39 spin-polarized electrons in a three-dimensional parabolic dot

N = 39 spin-polarized electrons have H = Σ½(pᵢ² + rᵢ²) + ΣV(rᵢⱼ) on ℝ³, in oscillator units, with V = 4/r for each of 741 pair distances r. This is Hooke's atom with ω = 1/16 in atomic units. E is the ground-state energy.

Bounds are rounded outwards (lower ones down, upper ones up), and the constants in the Onsager bound in the safe direction. Gaps come from the printed numbers.

Filling shells gives 1 × 1.5 + 3 × 2.5 + 6 × 3.5 + 10 × 4.5 + 15 × 5.5 + 4 × 6.5 = 183.5 for V = 0, of which 182 is internal. Keeping fractions x of the internal kinetic energy and y of the trap leaves 182√(xy).

Tangent: convexity in r² gives 1/r ≥ 3/(2 × 5.55) − r²/(2 × 5.55³). Over 741 pairs that uses 39 × 4/5.55³ = 0.91253 of the trap, so E ≥ 1.5 + 182√0.08747 + 4446/5.55, at least 856.40.

Pairs: give them 0.3 of the kinetic energy and 0.93 of the trap, as 0.6p²/39 + 0.93r²/78 + 4/r each. Its levels are certified to be at least 1.1125 in odd states. So E ≥ 1.5 + 182√(0.7 × 0.07) + 741 × 1.1125 ≥ 866.14. Giving them everything, as Hall and Post do, yields 863.20.

Onsager: centre a countercharge 39 on the centre of mass, ρ = 0, filling a ball of radius 5.55. Its potential is at least 58.5(1 − ρ²/92.4075)/5.55, and its self-energy is 912.6/5.55. Spreading each electron in a ball of radius 5.55/∛39 costs at most 0.9∛39/5.55. As field energy is positive, ΣV + 0.912527 × ½Σρᵢ² ≥ 4 × (246.6486 − 21.4472) up to rounding, so E ≥ 1.5 + 182√0.087473 + 900.8056, at least 956.13.

From above, average the C(21, 4) determinants of least quanta at internal frequency Ω. By relative quanta q, with 1/r in units of √(Ω/2π):
q | pairs | ⟨1/r⟩ | product
1 | 27903/128 | 4/3 | 290.656
3 | 8745/32 | 1 | 273.281
5 | 11529/64 | 5/6 | 150.117
7 | 2037/32 | 35/48 | 46.416
9 | 759/128 | 21/32 | 3.891
The sum is 764.361, so the energy is 1.5 + 91(Ω + 1/Ω) + 1219.744√Ω, and Ω = 0.27 gives E ≤ 996.91.

Relative to the shift 996.91 − 183.5, the gaps are 17% for the tangent, 16% for pairs and 5.0% for Onsager, so 956.13 ≤ E ≤ 996.91.

For other N:
N | free | tangent point | tangent bound | radius | Onsager | Ω | upper
19 | 70.5 | 4.45 | 257.65 | 4.45 | 278.12 | 0.34 | 294.96
38 | 177 | 5.5 | 819.99 | 5.5 | 914.62 | 0.27 | 953.96
40 | 190 | 5.6 | 893.42 | 5.6 | 998.33 | 0.27 | 1040.60
78 | 459 | 6.95 | 2715.58 | 6.9 | 3104.44 | 0.21 | 3197.18